Density-matrix bounds for triplet AsF as its bond stretches, (12e, 8o)

The bond length is set to r = 1.5, 1.75, 2.1, 2.5, 3, 3.5 and 4.4 Å. At each point H is the Coulomb Hamiltonian of 12 electrons in the 8 natural orbitals of a ³A₂ CASSCF/cc-pVDZ solution, with 15 inner orbitals (8 a₁, 1 a₂, 3 b₁, 3 b₂) kept full. This finite model is defined by its integrals in double precision, and its lower bounds say nothing about the continuum.

Orbitals at 1.75 Å (C2v labels; main atomic weights):
1 (a₁): F 2sσ
2 (a₁): As 4sσ
3 (b₁), 4 (b₂): F 2pπ
5 (a₁): σ; F 2p 76%, As 4p 20%
6 (b₁), 7 (b₂): As 4pπ
8 (a₁): σ*; As 4p 57%, F 2p 15%, non-valence 19%

E(r) is H's lowest triplet eigenvalue, in millihartree (mEh) from −2333.601 hartree. The correlation energy will mean its depth below Φ, the high-spin determinant of these orbitals with most weight in that state. How do the lower bounds hold up along this path, and what do they prove about its shape?

Energy bounds are rounded outwards (lower ones down, upper ones up). The gaps and percentages that follow come from the printed numbers, and are rounded up where marked ≤.

⟨H⟩ is linear in the one- and two-electron density matrices (the moments), so its minimum under conditions that every state obeys is a lower bound, here certified in interval arithmetic. The minimizing moments are called the optimum. With annihilators a, occupations n = a†a and their total N, ⟨B†B⟩ ≥ 0 for any linear combination B of monomials aa (D), a†a† (Q) or a†a (G). For aaa (T1) or a†aa (T2), the three-electron terms cancel in ⟨B†B + BB†⟩ ≥ 0. With S_z = S = 1, the sum rules are ⟨X(N↑ − 7)⟩ = ⟨X(N↓ − 5)⟩ = ⟨XS₊⟩ = 0 for X = 1 or a†a.

Full CI gives the trial state Ψ (³A₂), which is numerically exact, so the gaps below are the lower bounds' own slack.
r | natural occupations | weight of Φ | correlation energy | E ≤
1.5 Å | 2.00 2.00 2.00 2.00 1.98 1.00 1.00 0.02 | 0.99 | 26.5 | 26.592
1.75 Å | 2.00 2.00 2.00 2.00 1.97 1.00 1.00 0.03 | 0.98 | 34.3 | −34.229
2.1 Å | 2.00 2.00 1.99 1.99 1.92 1.01 1.01 0.08 | 0.95 | 49.3 | −6.843
2.5 Å | 2.00 2.00 1.99 1.99 1.72 1.01 1.01 0.28 | 0.83 | 86.4 | 37.924
3 Å | 2.00 2.00 2.00 2.00 1.32 1.00 1.00 0.68 | 0.55 | 168 | 58.400
3.5 Å | 2.00 2.00 2.00 2.00 1.13 1.00 1.00 0.87 | 0.41 | 228 | 61.913
4.4 Å | 2.00 2.00 2.00 2.00 1.03 1.00 1.00 0.97 | 0.35 | 282 | 62.914
At 3 Å, 3.5 Å and 4.4 Å, Φ is a poor reference. It may lie well above the Hartree–Fock determinant, which would make the relative gaps there look smaller.

Lower bounds, with each gap as a share of the correlation energy:
r | DQ | DQG | DQG+T1 | DQG+T1+T2
1.5 Å | −22.5 (185%) | 26.264 (1.2%) | 26.392 (0.75%) | 26.590 (≤ 0.0076%)
1.75 Å | −104.2 (204%) | −34.681 (1.3%) | −34.540 (0.91%) | −34.231 (≤ 0.0059%)
2.1 Å | −114.5 (218%) | −7.448 (1.2%) | −7.270 (0.87%) | −6.845 (≤ 0.0041%)
2.5 Å | −119.4 (182%) | 37.416 (0.59%) | 37.523 (0.46%) | 37.923 (≤ 0.0012%)
3 Å | −152 (125%) | 58.244 (0.093%) | 58.273 (0.076%) | 58.399 (≤ 0.00060%)
3.5 Å | −163 (99%) | 61.886 (0.012%) | 61.888 (0.011%) | 61.912 (≤ 0.00044%)
4.4 Å | −134.3 (70%) | 62.913 (≤ 0.00036%) | 62.913 (≤ 0.00036%) | 62.913 (≤ 0.00036%)
mean seconds | 0.3 | 0.5 | 1.0 | 8.0

Next is the DQG optimum, uncertified. An eigenvalue is the least value of a condition's mean square over B with coefficients of norm 1 (– if above −10⁻⁵). Points where its gap is at most 0.002 mEh are left out.
r | DQG gap | largest difference from Ψ's occupations | T1 eigenvalue | T2 eigenvalue | gap closed by T1
1.5 Å | 0.328 | 0.0004 | −0.00031 | −0.00055 | 39%
1.75 Å | 0.452 | 0.0007 | −0.00043 | −0.00096 | 31%
2.1 Å | 0.605 | 0.0013 | −0.00072 | −0.0023 | 29%
2.5 Å | 0.508 | 0.0015 | −0.00075 | −0.0028 | 21%
3 Å | 0.156 | 0.0027 | −0.00032 | −0.00092 | 19%
3.5 Å | 0.027 | 0.0011 | −0.00004 | −0.00017 | 7.4%

At 1.75 Å, Ψ has the leading weights |22222110⟩ 0.979, |22220112⟩ 0.011, |22121211⟩ 0.0034 (digits are occupations of that point's natural orbitals, in order). The DQG optimum violates T2, for example on orbitals 3 [F 2pπ], 5 [σ] and 6 [As 4pπ]. Take B₁ = a†₃↑a₆↓a₅↓ and B₂ = a†₅↑a₆↓a₃↓ (braces are anticommutators).
rounded mean of | Ψ | DQG
{B₁†, B₁} = (1−n₃↑)n₅↓n₆↓ + n₃↑(1−n₅↓)(1−n₆↓) = n₃↑ − n₃↑n₅↓ − n₃↑n₆↓ + n₅↓n₆↓ | 0.01309 | 0.01324
{B₂†, B₂} = n₃↓(1−n₅↑)n₆↓ + (1−n₃↓)n₅↑(1−n₆↓) | 0.00012 | 0.00002
{B₁†, B₂} = −[n₆↓ + (1−n₆↓)]a†₅↑a†₅↓a₃↓a₃↑ = −a†₅↑a†₅↓a₃↓a₃↑ | −0.00115 | −0.00120
In the last column the cross term's size exceeds the Cauchy–Schwarz limit √(0.01324×0.00002) = 0.00051. For B = B₁ + 7B₂, ⟨B†B + BB†⟩ = 0.01324 + 49×0.00002 − 14×0.00120 = −0.00258, against 0.00287 in Ψ. Alone, this 2×2 block gives E ≥ −34.677, closing 0.9% of the gap.

That optimum also violates T1, for example on orbitals 2 [As 4sσ], 3, 4 [F 2pπ] and 6, 7 [As 4pπ]. Take B₁ = a₄↓a₃↓a₂↓, B₂ = a₇↓a₃↓a₂↓ and B₃ = a₇↓a₆↓a₂↓.
rounded mean of | Ψ | DQG
{B₁†, B₁} = n₂↓n₃↓n₄↓ + (1−n₂↓)(1−n₃↓)(1−n₄↓) = 1 − n₂↓ − n₃↓ − n₄↓ + n₂↓n₃↓ + n₂↓n₄↓ + n₃↓n₄↓ | 0.99095 | 0.99070
{B₂†, B₂} = n₂↓n₃↓n₇↓ + (1−n₂↓)(1−n₃↓)(1−n₇↓) | 0.00391 | 0.00422
{B₃†, B₃} = n₂↓n₆↓n₇↓ + (1−n₂↓)(1−n₆↓)(1−n₇↓) | 0.00117 | 0.00056
{B₁†, B₂} = [n₂↓n₃↓ − (1−n₂↓)(1−n₃↓)]a†₄↓a₇↓ = −(1 − n₂↓ − n₃↓)a†₄↓a₇↓ | 0.00089 | 0.00282
{B₁†, B₃} = [n₂↓ + (1−n₂↓)]a†₃↓a†₄↓a₇↓a₆↓ = a†₃↓a†₄↓a₇↓a₆↓ | 0.02056 | 0.02265
{B₂†, B₃} = [n₂↓n₇↓ − (1−n₂↓)(1−n₇↓)]a†₃↓a₆↓ = −(1 − n₂↓ − n₇↓)a†₃↓a₆↓ | 0.00079 | 0.00098
For B = B₁ + 7B₂ − 34B₃, the last column gives ⟨B†B + BB†⟩ = 0.99070 + 49×0.00422 + 1156×0.00056 + 14×0.00282 − 68×0.02265 − 476×0.00098 = −0.12236, against 0.77340 in Ψ. Alone, this 3×3 block gives E ≥ −34.678, closing 0.7% of the gap.

At 2.1 Å, where the DQG gap is largest in mEh, Ψ has the leading weights |22222110⟩ 0.950, |22220112⟩ 0.032, |22121211⟩ 0.0050. The DQG optimum violates T2, for example on orbitals 2 [As 4sσ], 3 [F 2pπ], 5 [σ], 6 [As 4pπ] and 8 [σ*]. Take B₁ = a†₂↑a₈↓a₆↓, B₂ = a†₅↑a₃↓a₂↓ and B₃ = a†₈↑a₆↓a₂↓, with {B₁†, B₂} = 0.
rounded mean of | Ψ | DQG
{B₁†, B₁} = (1−n₂↑)n₆↓n₈↓ + n₂↑(1−n₆↓)(1−n₈↓) = n₂↑ − n₂↑n₆↓ − n₂↑n₈↓ + n₆↓n₈↓ | 0.9556 | 0.9562
{B₂†, B₂} = n₂↓n₃↓(1−n₅↑) + (1−n₂↓)(1−n₃↓)n₅↑ | 0.0369 | 0.0378
{B₃†, B₃} = n₂↓n₆↓(1−n₈↑) + (1−n₂↓)(1−n₆↓)n₈↑ | 0.0035 | 0.0031
{B₁†, B₃} = [n₆↓ + (1−n₆↓)]a†₈↑a†₈↓a₂↓a₂↑ = a†₈↑a†₈↓a₂↓a₂↑ | −0.0322 | −0.0394
{B₂†, B₃} = [n₂↓ + (1−n₂↓)]a†₃↓a†₈↑a₆↓a₅↑ = a†₃↓a†₈↑a₆↓a₅↑ | 0.0092 | 0.0096
For B = B₁ − 4B₂ + 17B₃, the last column gives ⟨B†B + BB†⟩ = 0.9562 + 16×0.0378 + 289×0.0031 − 34×0.0394 − 136×0.0096 = −0.1883, against 0.2115 in Ψ. Alone, this 3×3 block gives E ≥ −7.435, closing 2.1% of the gap.

That optimum also violates T1, for example on orbitals 2 [As 4sσ], 5 [σ] and 8 [σ*]. Take B₁ = a₅↓a₂↓a₂↑ and B₂ = a₈↓a₈↑a₅↓.
rounded mean of | Ψ | DQG
{B₁†, B₁} = n₂↑n₂↓n₅↓ + (1−n₂↑)(1−n₂↓)(1−n₅↓) = 1 − n₂↑ − n₂↓ − n₅↓ + n₂↑n₂↓ + n₂↑n₅↓ + n₂↓n₅↓ | 0.95830 | 0.95833
{B₂†, B₂} = n₅↓n₈↑n₈↓ + (1−n₅↓)(1−n₈↑)(1−n₈↓) | 0.00155 | 0.00137
{B₁†, B₂} = [n₅↓ + (1−n₅↓)]a†₂↑a†₂↓a₈↓a₈↑ = a†₂↑a†₂↓a₈↓a₈↑ | −0.03219 | −0.03944
In the last column the cross term's size exceeds the Cauchy–Schwarz limit √(0.95833×0.00137) = 0.03623. For B = B₁ + 20B₂, ⟨B†B + BB†⟩ = 0.95833 + 400×0.00137 − 40×0.03944 = −0.07127, against 0.29070 in Ψ. Alone, this 2×2 block gives E ≥ −7.439, closing 1.5% of the gap.

One point's lower bound and another's upper bound enclose E(4.4 Å) − E(1.75 Å), which the trial energies put at 97.143.
conditions | at least | at most | width over that
DQG | 62.913 − (−34.229) = 97.142 | 62.914 − (−34.681) = 97.595 | 0.47%
DQG+T1 | 62.913 − (−34.229) = 97.142 | 62.914 − (−34.540) = 97.454 | 0.32%
DQG+T1+T2 | 62.913 − (−34.229) = 97.142 | 62.914 − (−34.231) = 97.145 | 0.0031%
DQG proves that 1.75 Å is the lowest of these points in this orbital space, whereas DQ cannot rule out 2.1 Å, 2.5 Å, 3 Å, 3.5 Å or 4.4 Å.